Delsarte–Yudin and Cohn–Woo three-point bounds for 15 particles on the sphere S⁶ with the Riesz repulsion 1/r⁴

N = 15 classical particles lie on the unit sphere in ℝ⁷, and r is the chord between two. The energy E sums 1/r⁴ over all 105 pairs, and E₀ is its minimum.

Bounds are rounded outwards (lower ones down, upper ones up). The percentages that pairs and triples leave or close come from the printed bounds, and shares of the slack are rounded so that they add up.

With t = x·y = 1 − r²/2, a pair has f(t) = 1/(2 − 2t)². The zonal polynomials of S⁶ are P₁ = t, P₂ = (7t² − 1)/6, P₃ = (3t³ − t)/2, P₄ = (33t⁴ − 18t² + 1)/16, … By the addition theorem, each structure factor S_k = 1 + (2/15) Σ_pairs P_k(t) is a sum of squares. For h = Σ c_k P_k,
E = 112.5 c₀ − 7.5 h(1) + Σ_pairs (f − h) + 7.5 Σ_(k≥1) c_k S_k,
so E₀ ≥ 112.5 c₀ − 7.5 h(1) if h ≤ f and c₁, c₂, … ≥ 0.

Where should h touch f? The uniform moments are ⟨t^j⟩ = 0, 1/7, 0, 1/21, … If S₁ to S_m vanished, a particle's 14 partners would have Σ t^j = 15⟨t^j⟩ − 1 = −1, 8/7, −1, −2/7, … up to j = m. Rule m, the Gauss or Radau quadrature for these sums, puts w partners at each root t of a polynomial. As f's derivatives are nonnegative, its Hermite interpolant there is an h ≤ f. Each has c_k ≥ 0, and proves E₀ ≥ 7.5 Σ w f. The last column is the rule's own 1 + Σ w P_(m+1)(t), which no real configuration can make negative. All entries are calculated from the unrounded t and w.
m | polynomial | t (w) | f(t) | lower bound | S_(m+1)
1 | 14t + 1 | −1/14 (14) | 0.2178 | 22.86 | −1.3
2 | (t + 1)(91t − 1) | −1 (1.14), 0.011 (12.86) | 0.06250, 0.2556 | 25.183 | −0.21
3 | 49t² + 42t − 1 | −0.880 (1.47), 0.023 (12.53) | 0.07071, 0.2620 | 25.407 | 2.4
At m = 4, the rule has a root outside (−1, 1). Rule 3 has S₅ = 0.67, S₆ = 0.86, S₇ = 0.84, S₈ = 1.2, S₉ = 1.1, and nothing negative up to k = 16, so by duality those degrees add nothing.

For an explicit h of degree 3, round the nodes to −0.9, −0.9, 0, 0 (doubled where h is tangent). Calculated unrounded and shown to 5 decimals, f's divided differences are
order 0: 0.06925, 0.06925, 0.25, 0.25
order 1: 0.0729, 0.20083, 0.5
order 2: 0.14215, 0.33241
order 3: 0.2114
h = 0.06925 + 0.0729(t + 0.9) + 0.14215(t + 0.9)² + 0.2114(t + 0.9)²t
= 0.25 + 0.5t + 0.52267t² + 0.2114t³
= 0.32467 + 0.57047 P₁ + 0.448 P₂ + 0.14093 P₃.
Here f − h = (t + 0.9)²t² f⁽⁴⁾(ξ)/24 ≥ 0, h(1) = 1.48407 and E₀ ≥ 25.39.

Could real particles follow rule 3? Call its shells A, B. The polynomials ℓ_a = Σ ℓ_ak P_k that are 1 on shell a and 0 on the others are 0.0257 − 1.1068 P₁, 0.9743 + 1.1068 P₁. Sums of their products would be uniform averages, so a pair in shell c, at t, would carry 15 Σ ℓ_ak ℓ_bk P_k(t)/n_k − ℓ_a(1)δ_bc − ℓ_b(1)δ_ac triangles with the other sides a and b, where n_k = 1, 7 counts harmonics. The table uses the unrounded t and ℓ.
ab on c | Gram determinant | count
AA on A | −2.689 | −0.139
AB on A | −0.515 | 0.605
BB on A | 0.223 | 11.929
AA on B | −0.515 | 0.071
AB on B | 0.223 | 1.395
BB on B | 0.998 | 10.139
The count is negative for AA on A. The count is positive, although a negative determinant forbids the triangle, for AB on A and AA on B. About one particle, each of its B partners would see others at azimuthal cosines −0.881 (×1.395), 0.023 (×10.139), so (from the unrounded values) their structure factors on S⁵ would start 0, 0, 0.07, 2.42, 0.76, 0.68.

For three distinct particles x, y, z let u = x·y, v = x·z, p = y·z − uv and q = (1 − u²)(1 − v²). The zonal polynomials of the azimuths about x become Q₀ = 1, Q₁ = p, Q₂ = (6p² − q)/5, Q₃ = (8p³ − 3pq)/5, Q₄ = (80p⁴ − 48p²q + 3q²)/35, Q₅ = (24p⁵ − 20p³q + 3pq²)/7, … Averaged over triples, M_k[i, j] = 13⟨u^i v^j Q_k⟩ + ⟨u^(i+j) (1 − u²)^k⟩ is positive semidefinite, by the same addition theorem, and the Gram determinant requires q ≥ p². A semidefinite program adds this up to total degree D, and interval arithmetic verifies its bound.
D | moments | nearest shells t (w) with w > 0.06, uncertified | lower bound | seconds
6 | 22 | −1 (0.7), −0.68 (0.8), 0.01 (11.4), 0.16 (1.1) | 25.519 | 0.3
8 | 40 | −1 (0.4), −0.88 (0.8), −0.16 (2.4), 0.04 (10.2), 0.28 (0.3) | 25.647 | 0.5
10 | 66 | −1 (0.8), −0.83 (0.3), −0.49 (0.3), −0.06 (6.6), 0.1 (5.9) | 25.669 | 1.4
12 | 101 | …, −0.87 (0.2), −0.65 (0.2), −0.18 (1.4), 0.002 (9.2), 0.17 (2.2) | 25.685 | 2.5
14 | 146 | …, −0.75 (0.3), −0.46 (0.2), −0.07 (5.4), 0.06 (6.4), 0.21 (0.9) | 25.691 | 12
16 | 203 | …, −0.76 (0.3), −0.56 (0.1), −0.12 (3), 0.02 (7.8), 0.16 (1.9) | 25.693 | 41

The best of 1000 numerical descents has, numerically, 4 kinds of site (10 + 2 + 2 + 1). Its pairs lie at t = −1.000 (×5), −0.882 (×1), −0.802 (×2), −0.659 (×2), −0.132 (×10), −0.060 (×10), −0.020 (×20), 0.016 (×10), 0.020 (×20), 0.068 (×10), 0.107 (×10), 0.243 (×2), 0.269 (×2), 0.287 (×1), where f = 0.06253, 0.07061, 0.07698, 0.09080, 0.1950, 0.2224, 0.2404, 0.2580, 0.2605, 0.2876, 0.3137, 0.4366, 0.4679, 0.4914 (at the unrounded t). Its verified energy gives 25.693 ≤ E₀ ≤ 25.804. Pairs alone leave 1.5% of the upper bound. Triples close 28.2% of that at D = 6, 60.5% at D = 8, 66.0% at D = 10, 70.0% at D = 12, 71.5% at D = 14 and 72.0% at D = 16, leaving 0.43%.

At D = 8 the gain over pairs (uncertified) falls to 64% without M₀, 37% without M₁ and 72% without M₂. It stays above 95% without any one of q ≥ p², M₃ and M₄. At D = 16, S₁ to S₅ are 0, 0.0053, 0.033, 2.5, 0.24 in the relaxed optimum (where 0 means under 10⁻⁴) and 9.8×10⁻⁵, 0.015, 0.060, 2.5, 0.33 in the trial. On the trial, the certificate's slack comes from M₂ (40%), penalized triangles (31%), M₁ (15%), M₃ (9%) and smaller terms (5%). No pair's slack can exceed the gap, so interval bounds on it show that a ground state has every r in [0.53, 0.64] or [0.81, 2].